Bounds on the lowest ²Σ⁺ and ⁴Π levels of three electrons on charges 3/2, 1 and 1 (line, R = 1.25 bohr)

Three electrons move in the continuum around fixed point charges: X(1), X(2) and X(3) lie on a line in that order, with spacing R, where R = 1.25. In atomic units Ĥ = h₁ + h₂ + h₃ + 1/r₁₂ + 1/r₁₃ + 1/r₂₃, with h = −∇²/2 − (3/2)/r_X(1) − 1/r_X(2) − 1/r_X(3). Energies omit the Coulomb energy among the centres, 1/1.25 + (3/2)/1.25 + (3/2)/2.5 = 2.6. The point group is C∞v, of whose rotations about the z axis only multiples of 45° are used to sort the states. In each of the sectors ²Σ⁺ (totally symmetric) and ⁴Π (transforming like x), the levels are E₀ ≤ E₁ ≤ …, with each multiplet counted once. Enclose E₀.

Bounds are rounded outwards (lower ones and ρ down, upper ones up). Percentage gaps come from the printed numbers.

The simplest bound unites the centres. With the hydrogen-like g_A = −∇²/2 − 3.5/r_A, h = (3/7)g_X(1) + (2/7)g_X(2) + (2/7)g_X(3), so dropping the repulsion and filling each g's shells gives at least −13.78125 for doublets (1s² 2s) and −9.1875 for quartets (1s 2s 2p). The states of h below −0.293 are counted by the eigenvalues above 1 of its Birman–Schwinger kernel. Expanding that in 1518 Sturmians, with a bound on the rest, shows that eigenvalue number 31 is at most 0.97, so there are only 30: 10×σ + 6×π + 3×δ + φ. Gaussian orbitals |i⟩ approximate those, and 3×σ + 2×π more allow for correlation. Bounds on their residuals prove h ≥ Σ eᵢ|i⟩⟨i| − 0.293(1 − P), where P projects on all 37. These are the main ones used below, with their radius about the centre of charge, their mean inverse distance from each kind of centre (which shows where they sit) and their e:

orbital | √⟨r²⟩ | ⟨1/r_X(1)⟩ | ⟨1/r_X(2)⟩ | ⟨1/r_X(3)⟩ | e
1σ | 1.19 | 1.26 | 1.17 | 0.61 | −2.5057
2σ | 1.62 | 0.90 | 0.84 | 0.99 | −1.7741
1π | 2.15 | 0.54 | 0.59 | 0.47 | −1.1226
3σ | 2.58 | 0.53 | 0.71 | 0.59 | −1.0116
4σ | 2.9 | 0.53 | 0.44 | 0.48 | −0.8335
2π | 3.2 | 0.39 | 0.38 | 0.40 | −0.6935
1δ | 3.6 | 0.32 | 0.33 | 0.30 | −0.6077
3π | 4.7 | 0.28 | 0.30 | 0.26 | −0.5557
4π | 5.2 | 0.23 | 0.23 | 0.24 | −0.3951
1φ | 5.7 | 0.20 | 0.20 | 0.20 | −0.3663

Without repulsion a configuration has its bare energy, the sum of its e. Bazley's projection restores part of the repulsion: by Cauchy–Schwarz, 1/r₁₂ is at least the operator that is (Q r₁₂ Q)⁻¹ on a set Q of orbital pairs and 0 elsewhere. One use of it is to split Ĥ into pairs, as half the sum of hᵢ + hⱼ + 2/rᵢⱼ. Each term is then above −3.340 (³Σ⁺) as a triplet and −3.596 (¹Σ⁺) as a singlet. That gives (3/4)(−3.340 − 3.596) ≥ −5.202 for doublets, which have on average 3/2 pairs of each kind, and (3/2)(−3.340) ≥ −5.010 for quartets, whose three pairs are all triplets. With the three projected repulsions kept together, a state with an electron outside P is only known to lie above the other two electrons' bound plus that electron's −0.293. That is a ceiling on the bounds, at −4.236 − 0.293 = −4.529 for doublets and −3.791 − 0.293 = −4.084 for quartets. With all pairs in Q, the sectors with the lowest bounds are:

sector | lowest configuration | bare | configurations | E₀ ≥
²Σ⁺ | (1σ)² 2σ | −2.5057 − 2.5057 − 1.7741 = −6.7855 | 1933 | −4.942
²Π | (1σ)² 1π | −2.5057 − 2.5057 − 1.1226 = −6.1340 | 2816 | ceiling
²Δ | (1σ)² 1δ | −2.5057 − 2.5057 − 0.6077 = −5.6191 | 2081 | ceiling
²Φ | (1σ)² 1φ | −2.5057 − 2.5057 − 0.3663 = −5.3777 | 1402 | ceiling
²Σ⁻ | 1σ (1π)² | −2.5057 − 1.1226 − 1.1226 = −4.7509 | 1205 | ceiling
⁴Π | 1σ 2σ 1π | −2.5057 − 1.7741 − 1.1226 = −5.4024 | 1313 | −4.102
⁴Σ⁺ | 1σ 2σ 3σ | −2.5057 − 1.7741 − 1.0116 = −5.2914 | 797 | −4.086
⁴Δ | 1σ 2σ 1δ | −2.5057 − 1.7741 − 0.6077 = −4.8875 | 955 | ceiling
⁴Σ⁻ | 1σ (1π)² | −2.5057 − 1.1226 − 1.1226 = −4.7509 | 667 | ceiling
⁴Φ | 1σ 2σ 1φ | −2.5057 − 1.7741 − 0.3663 = −4.6461 | 634 | ceiling

The next bare energies in ²Σ⁺ are 1σ (2σ)² at −6.0539, (1σ)² 3σ at −6.0230 and (1σ)² 4σ at −5.8449. The next bare energies in ⁴Π are 1σ 2σ 2π at −4.9733, 1σ 2σ 3π at −4.8355 and 1σ 2σ 4π at −4.6749. With Q limited to pairs of the lowest orbitals (34 s in all), the ceiling and the first two levels' bounds are:

orbitals | ²Σ⁺ ceiling | E₀ ≥ | E₁ ≥ | ⁴Π ceiling | E₀ ≥ | E₁ ≥
2 | −4.597 | −5.316 | −5.138 | −4.122 | −4.952 | −4.641
4 | −4.592 | −5.311 | −5.133 | −4.122 | −4.523 | −4.385
5 | −4.576 | −5.117 | −5.031 | −4.106 | −4.507 | −4.369
7 | −4.571 | −5.016 | −4.785 | −4.102 | −4.502 | −4.365
13 | −4.569 | −5.011 | −4.783 | −4.101 | −4.203 | −4.193
18 | −4.565 | −5.004 | −4.656 | −4.099 | −4.191 | −4.172
30 | −4.562 | −4.999 | ceiling | −4.097 | −4.122 | ceiling
33 | −4.557 | −4.982 | ceiling | −4.095 | −4.116 | ceiling
37 | −4.529 | −4.942 | ceiling | −4.084 | −4.102 | ceiling

For a normalized ψ of K symmetrized correlated Gaussians, λ = ⟨Ĥ⟩ is an upper bound and r = (Ĥ − λ)ψ is the residual. If λ < ρ ≤ E₁, then (Ĥ − E₀)(Ĥ − ρ) ≥ 0, which gives Temple's E₀ ≥ λ − ‖r‖²/(ρ − λ). Even with half its kinetic energy, h is certified to stay above −3.7. So with T the electrons' kinetic energy and any s > 0, Ĥ + c ≥ (T + s)/2 for c = 11.1 + s/2. Dividing the product by Ĥ + c discounts the residual's short wavelengths, and gives the weighted bound E₀ ≥ λ − μ(ρ + c)/(ρ − λ) for a certified μ ≥ 2⟨r|(T + s)⁻¹|r⟩. Both norms are rounded up far enough to cover the rounding of λ.

²Σ⁺ has ρ = −4.529, s = 2 and c = 12.1:

K | λ | ‖r‖² | μ | Temple's bound | weighted bound | seconds
4 | −4.733 | 3.15 | 0.229 | −20.2 | −13.232 | 0.4
8 | −4.809 | 2.39 | 0.117 | −13.35 | −7.973 | 0.9
16 | −4.849 | 1.82 | 0.0561 | −10.54 | −6.177 | 2.0
32 | −4.870 | 1.18 | 0.0231 | −8.34 | −5.383 | 4.2
64 | −4.878 | 0.730 | 0.00701 | −6.97 | −5.031 | 13
128 | −4.8814 | 0.424 | 0.00204 | −6.09 | −4.9253 | 46
256 | −4.88210 | 0.198 | 0.000430 | −5.443 | −4.89132 | 180

In the last row ρ − λ = 0.35310, so the weighted bound subtracts 0.000430·7.571/0.35310 ≤ 0.00922.

⁴Π has ρ = −4.084, s = 2 and c = 12.1 (its Gaussians also reach ⁴Φ, which Bazley's bound puts above −4.084):

K | λ | ‖r‖² | μ | Temple's bound | weighted bound | seconds
2 | −3.896 | 2.51 | 0.239 | no bound | no bound | 0.2
4 | −3.983 | 2.31 | 0.147 | no bound | no bound | 0.5
8 | −4.041 | 1.64 | 0.0640 | no bound | no bound | 1.2
16 | −4.069 | 1.15 | 0.0305 | no bound | no bound | 2.9
32 | −4.081 | 0.803 | 0.0123 | no bound | no bound | 7.9
64 | −4.085 | 0.475 | 0.00409 | −479.1 | −36.871 | 22
128 | −4.087 | 0.255 | 0.00106 | −89.1 | −6.920 | 83

In the last row ρ − λ = 0.003, so the weighted bound subtracts 0.00106·8.016/0.003 ≤ 2.833.

Here are the lower bounds together. In brackets is each one's gap to the best upper bound, relative to the ionization energy (the ion's ground energy, from a separate trial function, less this level's upper bound: −4.204 + 4.882 = 0.678 for ²Σ⁺) and the mean electron repulsion (1.140 for ⁴Π).

method | ²Σ⁺ | ⁴Π
united centres | −13.782 (1313%) | −9.188 (447%)
bare | −6.7855 (281%) | −5.4024 (115%)
pairs | −5.202 (47%) | −5.010 (81%)
Bazley, 37 orbitals | −4.942 (8.8%) | −4.102 (1.3%)
Temple | −5.443 (83%) | −89.1 (7457%)
weighted | −4.89132 (1.4%) | −6.920 (249%)
E₀ ∈ | [−4.89132, −4.88210] | [−4.102, −4.087]

⁴Π − ²Σ⁺ is in [0.78010, 0.80432], and the first row whose bound on ⁴Π proves that order is "Bazley, 37 orbitals". Adding 2.6 for the centres puts ²Σ⁺ below −2.282, at least 0.157 below separated centres with one 1s electron on a charge 3/2, one 1s electron on a charge 1 and one 1s electron on another charge 1 (−9/8 − 1/2 − 1/2 = −2.125), which is not the only way to break up. Adding 2.6 for the centres puts ⁴Π above −1.502, at least 0.623 above separated centres with one 1s electron on a charge 3/2, one 1s electron on a charge 1 and one 1s electron on another charge 1. The lowest doublet is ²Σ⁺, as the same methods give at least −4.529 in every other sector. The lowest quartet is ⁴Π, as the same methods give ⁴Σ⁺ ≥ −4.086 and at least −4.084 in every other sector. The last trial functions have these means, which are not bounds (Σ runs over the electrons or their pairs, and equivalent centres are averaged):

state | kinetic energy | r₁₂ | Σ1/rᵢⱼ | Σ1/r_X(1) | Σ1/r_X(2) | Σ1/r_X(3)
²Σ⁺ | 2.808 | 2.29 | 1.682 | 2.966 | 2.738 | 2.184
⁴Π | 2.602 | 3.17 | 1.140 | 2.433 | 2.229 | 1.950